Onsager's lower bound for U³³⁺

The uranium ion U³³⁺ has 59 electrons and a fixed nucleus, with H = Σᵢ(−½∇ᵢ² − 92/rᵢ) + W (continuum, nonrelativistic, atomic units), where W sums 1/rᵢⱼ over 1711 pairs. Bound its lowest energy E by replacing W with a one-electron potential.

Bounds are rounded outwards (lower ones down, upper ones up). Gaps and percentages come from the printed numbers.

The Hartree–Fock determinant [Kr] 4d¹⁰ 4f¹³ ²F° gives E ≤ −25155. Its repulsion, 7108, is a spherical Hartree energy of 7502 less X = 394 for exchange and self-interaction. Dropping W leaves hydrogenic shells with 2, 8, 18 and 31 electrons, so E ≥ −92²(2/2 + 8/8 + 18/18 + 31/32) ≥ −33592.

Smear each electron into a unit cloud ∝ exp(−|x − xᵢ|²/s²). By Newton's theorem two clouds repel by at most 1/rᵢⱼ, and the 59 clouds minus any screening charge σ have positive Coulomb energy, a square that we drop. If σ is a sum of Gaussians with charges q and radii a,

W ≥ Σᵢu(rᵢ) − D,  u(r) = Σq erf(r/√(a² + s²))/r − 1/(√(2π)s),  D = ΣΣqq′/√(π(a² + a′²)).

The electrons are now independent, so E is at least the sum of the 59 lowest levels of −½∇² − 92/r + u, less D. One Gaussian, with q = 51.2, a = 0.16 and s = 0.045, makes u = 51.2 erf(r/√0.027625)/r − 1/(0.045√(2π)) and D = 51.2²/(0.16√(2π)) ≤ 6536.28. Sturm counts bound the levels from below, per electron: 1s² −3894.75, 2s² −738.73, 2p⁶ −733.40, 3s² −212.32, 3p⁶ −204.42, 3d¹⁰ −186.82, 4s² −94.43, 4p⁶ −90.04, 4d¹⁰ −80.68, 4f¹³ −65.12, so E ≥ −19569.18 − 6536.28 ≥ −26106.

Mean radii run from 0.016 to 0.36, so let each electron take, at each r, the allowed s that makes u largest. Each row refits the parameters (the first four rows start from the later ones), and its gap is measured from −25155.

Gaussians in σ | total charge | allowed widths | E ≥ | gap | gap/X | seconds
1 | 51.2 | 0.045 | −26106 | 951 | 2.41 | 0.4
4 | 59.4 | 0.038 | −25830 | 675 | 1.71 | 0.4
4 | 59.1 | 0.023, 0.066 | −25629 | 474 | 1.20 | 0.5
4 | 59.03 | 0.018, 0.04, 0.089 | −25579 | 424 | 1.08 | 0.4
1 | 50.2 | all | −25938 | 783 | 1.99 | 0.2
2 | 57.5 | all | −25562 | 407 | 1.03 | 0.3
3 | 58.7 | all | −25534 | 379 | 0.962 | 0.8
4 | 58.8 | all | −25532 | 377 | 0.957 | 1

Of the first row's gap, more Gaussians alone remove 29%, free widths alone 18%, and both 60%.

With the single width 0.038, (q, a) = (1.9, 0.038), (3.1, 0.052), (16.5, 0.1), (37.9, 0.29) gives D ≤ 7147.79 and, per electron, the lower bounds 1s² −3832.97, 2s² −705.68, 2p⁶ −693.35, 3s² −207.40, 3p⁶ −198.33, 3d¹⁰ −177.95, 4s² −82.80, 4p⁶ −78.33, 4d¹⁰ −69.19, 4f¹³ −56.35, so E ≥ −18681.71 − 7147.79 ≥ −25830.

The last row's (q, a) = (1.7, 0.016), (5.5, 0.044), (15.5, 0.11), (36.1, 0.29) gives D ≤ 7353.12 (the unrounded sum of self-energies near 72.1, 274, 871, 1793 and cross terms near 225, 267, 238, 812, 764, 2036). At a few radii, with one term for each Gaussian and the smeared electron's self-energy last, adding the terms as rounded:

r | best s | u(r) | screened charge 92 − ru
0.01 | 0.011 | 91 + 135 + 158 + 140 − 36 = 488 | 87.1
0.02 | 0.014 | 69 + 126 + 156 + 140 − 28 = 463 | 82.7
0.05 | 0.023 | 33.6 + 93.0 + 145.9 + 138.7 − 17.3 = 393.9 | 72.3
0.1 | 0.036 | 17.0 + 54.3 + 120.6 + 134.1 − 11.1 = 314.9 | 60.5
0.2 | 0.062 | 8.5 + 27.5 + 75.6 + 119.1 − 6.4 = 224.3 | 47.1
0.5 | 0.15 | 3.40 + 11.00 + 31.00 + 70.01 − 2.66 = 112.75 | 35.6
1 | 0.40 | 1.70 + 5.50 + 15.49 + 35.95 − 1.00 = 57.64 | 34.4

Its lowest levels, beside those of the bare nucleus:

subshell | electrons | −92²/2n² | level ≥ | running sum
1s | 2 | −4232 | −3760.60 | −7521.20
2s | 2 | −1058 | −689.23 | −8899.66
2p | 6 | −1058 | −670.04 | −12919.90
3s | 2 | −470 | −203.41 | −13326.72
3p | 6 | −470 | −193.67 | −14488.74
3d | 10 | −470 | −175.06 | −16239.34
4s | 2 | −265 | −78.36 | −16396.06
4p | 6 | −265 | −73.75 | −16838.56
4d | 10 | −265 | −65.05 | −17489.06
4f | 13 | −265 | −53.03 | −18178.45

So E ≥ −18178.45 − 7353.12 ≥ −25532, and the gap of 377 is 1.5% of the upper bound's size and 5.3% of the repulsion. Deleting each Gaussian in turn, without refitting, costs 70, 334, 1116 and 1972.

Evaluating each step in the determinant splits the gap (uncertified):

source | first row | last row
smearing | 415 | 165
square: clouds about their spherical mean | 267 | 208
square: that mean minus σ | 229 | 1
the rest: orbital relaxation, mesh and rounding | 40 | 3

The hole energy, u minus the potential of σ, stands in for exchange. Per electron:

orbital | ⟨r⟩ | s there | exchange | hole energy | ratio
1s | 0.016 | 0.013 | −32.4 | −49.2 | 1.5
2s | 0.069 | 0.028 | −13.5 | −23.4 | 1.7
2p | 0.058 | 0.025 | −13.5 | −26.0 | 1.9
3s | 0.17 | 0.054 | −6.95 | −12.6 | 1.8
3p | 0.16 | 0.051 | −6.82 | −13.3 | 2.0
3d | 0.14 | 0.046 | −6.69 | −14.0 | 2.1
4s | 0.36 | 0.10 | −3.69 | −6.78 | 1.8
4p | 0.36 | 0.10 | −3.54 | −6.88 | 1.9
4d | 0.35 | 0.10 | −3.29 | −6.91 | 2.1
4f | 0.33 | 0.094 | −2.97 | −6.88 | 2.3

Summed over the determinant's electrons, hole energies overshoot exchange by 34, 95, 123 and 113 in shells n = 1, 2, 3 and 4. The gap is 7.4 times the 4f orbital's binding energy, 50.9, far too coarse for ionization energies.